The saturation field of the Hubbard model on the dimerized chain

Spin-½ electrons move on an infinite one-dimensional lattice with sites A and B in each cell. Each cell's bonds, with the far end's cell offset in brackets, are of two types:
  α (strong): A–B, with t = 1
  β (weak): B–A(1), with t = 0.7
Each site has two bonds.

  H = −Σ_bonds t T_ij + Σ_sites (U/2) q_i²,

with T_ij = Σ_σ (c†_iσ c_jσ + h.c.) and q_i = n_i − 1. Here U = 6. There is n = 1 electron per site. A field adds −ω times the total Sᶻ. What is the least ω = ω_c at which the state with all spins up is a ground state?

Bounds are rounded outwards (lower ones down, upper ones up), and Lanczos's values of Δ up; a tiny safety margin can shift even round values. Percentages come from the printed bounds.

A lower bound on ω_c. The polarized state cannot hop, and is an eigenstate of H with energy 0 per site. If one flipped spin changes H by Δ, a dilute gas of them wins for ω < −Δ. Apply S⁻_A − S⁻_B, summed over the cells R with phase exp(ikR) at k = 0. Lanczos's recursion from this state has the diagonal elements 0, 6, 6, 6, 6 and squared couplings 5.96, 392/149, 12401/3725, 29204/12401. Two vectors give Δ = 3 − √(9 + 5.96) ≤ −0.8678, and further ones −0.9124, −0.9159 and −0.9161.
A larger basis has every configuration, up to translation, that H reaches in a few steps from a flip within one site. With 50 of them, the lowest Δ is about −0.916 at k = 0, −0.903 at π/6, −0.865 at π/3, −0.805 at π/2, −0.730 at 2π/3, −0.656 at 5π/6 and −0.619 at π. At k = 0 the proved bounds are:
steps | configurations | ω_c is at least
1 | 6 | 0.8678
2 | 10 | 0.9127
3 | 14 | 0.9159
4 | 18 | 0.9161
Going on to 50 configurations adds nothing at this precision.
The flip can also fall apart. A hole at k = 0 changes H by at most 1.3000, and a distant down electron at k = 0 by at most 1.3000, which together prove nothing.

An upper bound. Spread the terms of one cell of H − ωSᶻ over equivalent places in a cluster operator h, or in several (I, II, …). The whole is then a positive sum of symmetric copies of these, so if all spins up is lowest in each, it is an exact ground state. The table has the least ω for which this was proved, with each type of term's total shared equally and with the shares optimized. In equal sharing, each of several clusters counts once for every symmetric copy that it has per cell. All sites are equivalent. Sites are named by position, so B1 is site B of cell 1.
row | sites | bonds | equal weights | optimized | excess over 0.9161 | seconds
(a) | A0 B0; B0 A1 | 1α; 1β | 2.001 | 1.535 | 68% | <0.1
(b) | A0 B0 A1 | 1α 1β | 1.487 | 1.076 | 17% | <0.1
(c) | A0 B0 A1 B1 | 2α 1β | 1.484 | 0.963 | 5.1% | <0.1
(d) | A0 B0 A1 B1 A2 | 2α 2β | 1.263 | 0.929 | 1.4% | 0.3
(e) | A0 B0 A1 B1 A2 B2 | 3α 2β | 1.185 | 0.921 | 0.53% | 0.7
(f) | A0 B0 A1 B1 A2 B2 A3 | 3α 3β | 1.165 | 0.919 | 0.32% | 3

Row (a), with sites numbered from 1 as listed, has bonds α 12 in I and β 12 in II. At ω = 1.54, take
  h on I = −T_12 + 3.529(q_1² + q_2²)/2 − 1.811(Sᶻ_1 + Sᶻ_2)/2.
  h on II = −0.7 T_12 + 2.471(q_1² + q_2²)/2 − 1.269(Sᶻ_1 + Sᶻ_2)/2.
All spins up has −0.9055 and −0.6345. With Sᶻ lower by ½, 1, 3/2, … the lowest levels exceed that by about 1.22, 0.003, 2.12, 1.81 on I; 0.85, 0.003, 1.49, 1.27 on II. So ω_c ≤ 1.54. The table's 1.535 has a separate certificate, not shown, with less rounded coefficients.

Row (b) has bonds α 12, β 23. At ω = 1.08, take
  h = −T_12 − 0.7 T_23 + 1.289 q_1² + 4.827 q_2² − 0.116 q_3² − 0.64 Sᶻ_1 − 1.078 Sᶻ_2 − 0.442 Sᶻ_3.
All spins up has −1.08. The levels exceed that by about 0.002, 0.003, 0.17, 0.42, 1.70, 2.16. So ω_c ≤ 1.08. The table's 1.076 has a separate certificate.

Row (c) has bonds α 12 34, β 23. At ω = 0.97, take
  h = −(T_12 + T_34)/2 − 0.7 T_23 + 0.238(q_1² + q_4²)/2 + 5.762(q_2² + q_3²)/2 − 0.635(Sᶻ_1 + Sᶻ_4)/2 − 1.305(Sᶻ_2 + Sᶻ_3)/2.
All spins up has −0.97. The levels exceed that by about 0.17, 0.004, 0.18, 0.13, 0.64, 0.78, 1.78, 1.94. So ω_c ≤ 0.97. The table's 0.963 has a separate certificate.

Row (d) has bonds α 12 34, β 23 45. At ω = 0.94, take
  h = −0.276 T_12 − 0.724 T_34 − 0.501 T_23 − 0.199 T_45 + 0.029 q_1² + 1.627 q_2² + 2.658 q_3² + 1.71 q_4² − 0.024 q_5² − 0.174 Sᶻ_1 − 0.401 Sᶻ_2 − 0.672 Sᶻ_3 − 0.537 Sᶻ_4 − 0.096 Sᶻ_5.
All spins up has −0.94. The levels exceed that by about 0.002, 0.005, 0.02, 0.05, 0.15, 0.22, 0.62, 0.72, 1.77, 1.88. So ω_c ≤ 0.94. The table's 0.929 has a separate certificate.

Row (f) is best, and equal weights reach only 1.165. Result: 0.9161 ≤ ω_c ≤ 0.919. So no larger complex can lie more than 0.0029 per flip below the best of the trial states. The upper bound comes from row (f), by a separate certificate that is not shown.